An organic radical with 15 nuclei, in a field

An electron spin 1/2 has H = 500 Sᶻ + Σ A S·I (model values, MHz) with 3 × ²H (I = 1, A = 12), 2 × ¹H (I = 1/2, A = 6), 4 × ¹H (I = 1/2, A = 5), 1 × ¹H (I = 1/2, A = −2), 4 × ¹⁴N (I = 1, A = −4) and 1 × ¹⁴N (I = 1, A = −60). Bound the lowest energy E at M = Sᶻ + Σ Iᶻ = −8, 0 and 8.

Bounds are rounded outwards (lower ones down, upper ones up), and the pieces' minima and the coefficients in Hψ/ψ are rounded down. Gains and percentages come from the printed bounds.

A star of bonds has no sign problem, so by Perron–Frobenius each group's total spin K is maximal in the lowest state, K = (3, 1, 2, 1/2, 4, 1). Give each a piece A S·K + βSᶻ − μm, with m = Sᶻ + Kᶻ. These sum to H − μM if Σβ = 500 + 5μ, and then E ≥ μM + the sum of their minima. Their lower Breit–Rabi levels are −A/4 − μm − ½√(A²(K+½)² + 2Aβm + β²), or AK/2 ± β/2 − μm in the stretched states m = ±(K+½). With μ = 0, β = (301, 93, 106, 0, 0, 0) gives E ≥ −169.152 − 49.688 − 58.220 − 0.500 − 8.000 − 30.000 = −315.56 at every M.

Barta's bound is E ≥ min Hψ/ψ for any ψ > 0, with the off-diagonal elements made negative. View a group as 2K qubits with n up, and take ψ = Π zⁿ. To the diagonal energy, flip-flops add −Σ|A|z(2K − n)/2 with the electron up, and −Σ|A|n/(2z) with it down.

M = −8. The basis state Sᶻ = −1/2, Kᶻ = (1, −1, −2, −1/2, −4, −1) gives E ≤ −(500 + 12×1 − 6×1 − 5×2 + 2×1/2 + 4×4 + 60×1)/2 = −286.5. With μ = −5.98 the minima are:
  A = 12, β = 493.59, at m = −1/2: −3 − 2.99 − ½√(42² − 5923.08 + 493.59²) ≥ −250.670
  A = 6, β = 6.06, at m = −1/2: −1.5 − 2.99 − ½√(9² − 36.36 + 6.06²) ≥ −9.001
  A = 5, β = 11.2, at m = −3/2: −1.25 − 8.97 − ½√(12.5² − 168 + 11.2²) ≥ −15.552
  A = −2, β = −6.83, at m = −1 (stretched): −0.5 + 3.415 − 5.98 ≥ −3.065
  A = −4, β = −17.97, at m = −7/2: 1 − 20.93 − ½√(18² − 503.16 + 17.97²) ≥ −25.926
  A = −60, β = −15.95, at m = −3/2 (stretched): −30 + 7.975 − 8.97 ≥ −30.995
So E ≥ −250.670 − 9.001 − 15.552 − 3.065 − 25.926 − 30.995 + 47.84 = −287.369. With z = (13.16, 0.8681, 0.632, 0.1341, 0.2365, 0.949), Hψ/ψ is at least:
  electron up, Σn = 3: −283.647 + 84.96n₁ + 5.604n₂ + 4.08n₃ − 0.866n₄ − 1.527n₅ − 1.53n₆, least at (0, 0, 0, 0, 1, 2): −288.234
  electron down, Σn = 4: −262.5 − 6.456n₁ − 6.456n₂ − 6.456n₃ − 6.458n₄ − 6.457n₅ − 1.613n₆, least at (0, 0, 0, 1, 3, 0): −288.329
So E ≥ −288.329 by Barta. Diagonalizing 141 states certifies [−287.36307, −287.36306], with ⟨Kᶻ⟩ ≈ (0.99, −1.00, −2.00, −0.50, −4.00, −1.00).

M = 0. The basis state Sᶻ = −1/2, Kᶻ = (3, 1, 2, −1/2, −4, −1) gives E ≤ −(500 + 12×3 + 6×1 + 5×2 + 2×1/2 + 4×4 + 60×1)/2 = −314.5. With μ = −2 the minima are:
  A = 12, β = 304.7, at m = 5/2: −3 + 5 − ½√(42² + 18282 + 304.7²) ≥ −165.995
  A = 6, β = 96.38, at m = 1/2: −1.5 + 1 − ½√(9² + 578.28 + 96.38²) ≥ −50.371
  A = 5, β = 107.33, at m = 3/2: −1.25 + 3 − ½√(12.5² + 1609.95 + 107.33²) ≥ −55.883
  A = −2, β = −2.66, at m = −1 (stretched): −0.5 + 1.33 − 2 ≥ −1.170
  A = −4, β = −10, at m = −9/2 (stretched): −8 + 5 − 9 ≥ −12.000
  A = −60, β = −5.75, at m = −3/2 (stretched): −30 + 2.875 − 3 ≥ −30.125
So E ≥ −165.995 − 50.371 − 55.883 − 1.170 − 12.000 − 30.125 = −315.544. With z = (9.7, 9.7, 9.7, 1, 1, 1), Hψ/ψ is at least:
  electron up, Σn = 11: −318.9 + 64.2n₁ + 32.1n₂ + 26.75n₃, least at (0, 0, 0, 1, 8, 2): −318.9
  electron down, Σn = 12: −262.5 − 6.619n₁ − 3.31n₂ − 2.758n₃, least at (6, 2, 4, 0, 0, 0): −319.866
So E ≥ −319.866 by Barta. Diagonalizing 1124 states certifies [−314.95619, −314.95618], with ⟨Kᶻ⟩ ≈ (3.00, 1.00, 2.00, −0.50, −4.00, −1.00).

M = 8. The basis state Sᶻ = −1/2, Kᶻ = (3, 1, 2, 1/2, 3, −1) gives E ≤ −(500 + 12×3 + 6×1 + 5×2 − 2×1/2 − 4×3 + 60×1)/2 = −299.5. With μ = 2.18 the minima are:
  A = 12, β = 213, at m = 5/2: −3 − 5.45 − ½√(42² + 12780 + 213²) ≥ −130.836
  A = 6, β = 67, at m = 1/2: −1.5 − 1.09 − ½√(9² + 402 + 67²) ≥ −37.847
  A = 5, β = 75, at m = 3/2: −1.25 − 3.27 − ½√(12.5² + 1125 + 75²) ≥ −46.072
  A = −2, β = 17, at m = 0: 0.5 − ½√(2² + 17²) ≥ −8.059
  A = −4, β = 131.9, at m = 5/2: 1 − 5.45 − ½√(18² − 2638 + 131.9²) ≥ −65.858
  A = −60, β = 7, at m = −3/2 (stretched): −30 − 3.5 + 3.27 ≥ −30.230
So E ≥ −130.836 − 37.847 − 46.072 − 8.059 − 65.858 − 30.230 + 17.44 = −301.462. With z = (21.47, 43.93, 52.92, 135.8, 68.4, 1.07), Hψ/ψ is at least:
  electron up, Σn = 19: −2597.6 + 134.82n₁ + 134.79n₂ + 134.8n₃ + 134.8n₄ + 134.8n₅ + 2.1n₆, least at (2, 2, 4, 1, 8, 2): −301.78
  electron down, Σn = 20: −262.5 − 6.28n₁ − 3.069n₂ − 2.548n₃ + 0.992n₄ + 1.97n₅ + 1.962n₆, least at (6, 2, 4, 1, 5, 2): −301.744
So E ≥ −301.78 by Barta. Diagonalizing 141 states certifies [−300.08791, −300.08790], with ⟨Kᶻ⟩ ≈ (3.00, 1.00, 2.00, 0.50, 3.00, −1.00).

Each bound's distance from the upper end of E's enclosure, relative to that end's gain below the basis state. The last two bounds optimize a log ψ that is quadratic in the n's:
M | gain | pieces | Barta | quadratic, lower | quadratic, upper
−8 | 0.86306 | 0.69% | 112% | −287.36308 (<0.01%) | −287.36306 (<0.01%)
0 | 0.45618 | 129% | 1076% | −314.9607 (0.99%) | −314.95618 (<0.01%)
8 | 0.5879 | 234% | 288% | −300.177 (15%) | −300.08775 (0.026%)